Effective mass along ∇x from the ground state's density, in an orthorhombic lattice with space group Pcca

In the infinite continuum, H = −∇² + (∇²√ρ)/√ρ has ground state √ρ, where

ρ = 1 − 0.35 C₁ − 0.7 C₂ + 0.25 C₃
C₁ = cos y
C₂ = cos x sin y sin z
C₃ = sin x sin 2z

The coordinates are the phases of the reciprocal basis vectors, in which ∇² = ∂x² + 1.5∂y² + 0.5∂z². For small k along ∇x the lowest band is φ|k|². Bound φ = m/m*, which is also a mean-field condensate's superfluid fraction at this density.

Bounds are rounded outwards (lower ones down, upper ones up). Percentages come from the printed numbers.

For periodic u, the state √ρ exp(iκ(x + u)) has energy κ²J, where J = ⟨ρ|∇(x + u)|²⟩ is a mean over the cell. The best u is exact to order κ², so φ = min J. Subdividing the cell proves 0.21 ≤ ρ ≤ 1.79, so φ ≥ 0.21. By Cauchy–Schwarz, any conserved current also gives a lower bound. A uniform one gives φ ≥ 1/⟨1/ρ⟩ ≥ 0.83, and straight streamlines (Leggett) the mean of each line's harmonic mean, φ ≥ 0.91. At fixed x, ρ averages to 1, so no u(x) improves on φ ≤ 1.

Any u has a residual r = ∇·ρ∇(x + u), and correcting it would lower J by exactly ⟨r (−∇·ρ∇)⁻¹ r⟩. Replacing ρ there by its extremes puts the minimum between J − R/0.21 and J − R/1.79, where R = ⟨r (−∇²)⁻¹ r⟩. These 13 waves are needed, with −∇²f = tf:

wave | t | mean square
f₁ = sin x sin y sin z | 3 | 1/8
f₂ = cos x sin 2z | 3 | 1/4
f₃ = sin y cos z | 2 | 1/4
f₄ = sin 2x | 4 | 1/2
f₅ = cos x cos y sin 2z | 4.5 | 1/8
f₆ = cos 2x sin y cos z | 6 | 1/8
f₇ = sin 2x cos 2z | 6 | 1/4
f₈ = sin y cos 3z | 6 | 1/4
f₉ = sin x sin 2y sin z | 7.5 | 1/8
f₁₀ = sin 2x cos 2y | 10 | 1/4
f₁₁ = cos 2x sin y cos 3z | 10 | 1/8
f₁₂ = sin 2x cos 2y cos 2z | 12 | 1/8
f₁₃ = sin 2x cos 4z | 12 | 1/4

∇x·∇C₁ = 0, ∇x·∇C₂ = −f₁ and ∇x·∇C₃ = f₂. So u = 0 has r = 0.7 f₁ + 0.25 f₂ and R = 0.7²×(1/8)/3 + 0.25²×(1/4)/3 ≈ 0.02563, giving 0.877 ≤ φ ≤ 0.986, which gains nothing from below. Next vary u in f₁ and f₂.

−∇·(C₁∇f₁) = (9/4) f₉
−∇·(C₂∇f₁) = (1/4) f₄ − (3/8) f₇ − (5/8) f₁₀ + (3/4) f₁₂
−∇·(C₃∇f₁) = (1/4) f₃ − (3/4) f₆ − (3/4) f₈ + (5/4) f₁₁
−∇·(C₁∇f₂) = 3 f₅
−∇·(C₂∇f₂) = (1/4) f₃ + (3/4) f₆ − (3/4) f₈ − (5/4) f₁₁
−∇·(C₃∇f₂) = (1/2) f₄ − (3/2) f₁₃

With coefficients c₁ and c₂, J = 1 − 0.175 c₁ − 0.125 c₂ + 0.375 c₁² + 0.75 c₂². Near its minimum, u = 0.23 f₁ + 0.08 f₂ has J ≈ 0.97439 and
r = 0.01 f₁ + 0.01 f₂ − 0.000375 f₃ + 0.03025 f₄ + 0.084 f₅ + 0.085125 f₆ − 0.060375 f₇ + 0.001125 f₈ + 0.181125 f₉ − 0.100625 f₁₀ − 0.141875 f₁₁ + 0.12075 f₁₂ + 0.03 f₁₃.
Then R ≈ 0.00185 (its largest parts being 30% from f₉, 14% from f₁₀ and 14% from f₁₁), so 0.9655 ≤ φ ≤ 0.9734. The best u has the symmetry of ∇x·∇ρ, and all such waves up to a cutoff give:

symmetrized waves in u | J ≤ | φ ≥ | φ ≤ | width/(1 − φ) | time
3 with t ≤ 3 | 0.9744 | 0.9652 | 0.9734 | 29% | 1 ms
9 with t ≤ 6 | 0.9738 | 0.9671 | 0.9730 | 21% | 0.9 ms
20 with t ≤ 10.5 | 0.9725 | 0.9708 | 0.9723 | 5.4% | 1 ms
47 with t ≤ 18 | 0.97209 | 0.97175 | 0.97206 | 1.1% | 1 ms
106 with t ≤ 31.5 | 0.972007 | 0.971960 | 0.972002 | 0.15% | 3 ms
237 with t ≤ 54 | 0.9719937 | 0.9719902 | 0.9719933 | 0.011% | 7 ms
522 with t ≤ 90.5 | 0.97199263 | 0.97199248 | 0.97199262 | 0.00050% | 18 ms

So 1.02881439 ≤ m*/m ≤ 1.02881455. Second order in ρ − 1 gives 1 − 0.02563, which is provably too high, by about 8.5% of 1 − φ. Along ∇y, φ lies in [0.8989, 0.8990], so that direction is heavier. Along ∇z, φ lies in [0.9776, 0.9777], so that direction is lighter.

Changing the modulation gives:

ρ | second order | certified φ
1 − 0.175 C₁ − 0.35 C₂ + 0.125 C₃ | 0.9936 | [0.9934, 0.9935]
1 − 0.7 C₂ + 0.25 C₃ | 0.9744 | [0.9730, 0.9731]
1 − 0.35 C₁ + 0.25 C₃ | 0.9948 | [0.9945, 0.9946]
1 − 0.35 C₁ − 0.7 C₂ | 0.9796 | [0.9779, 0.9780]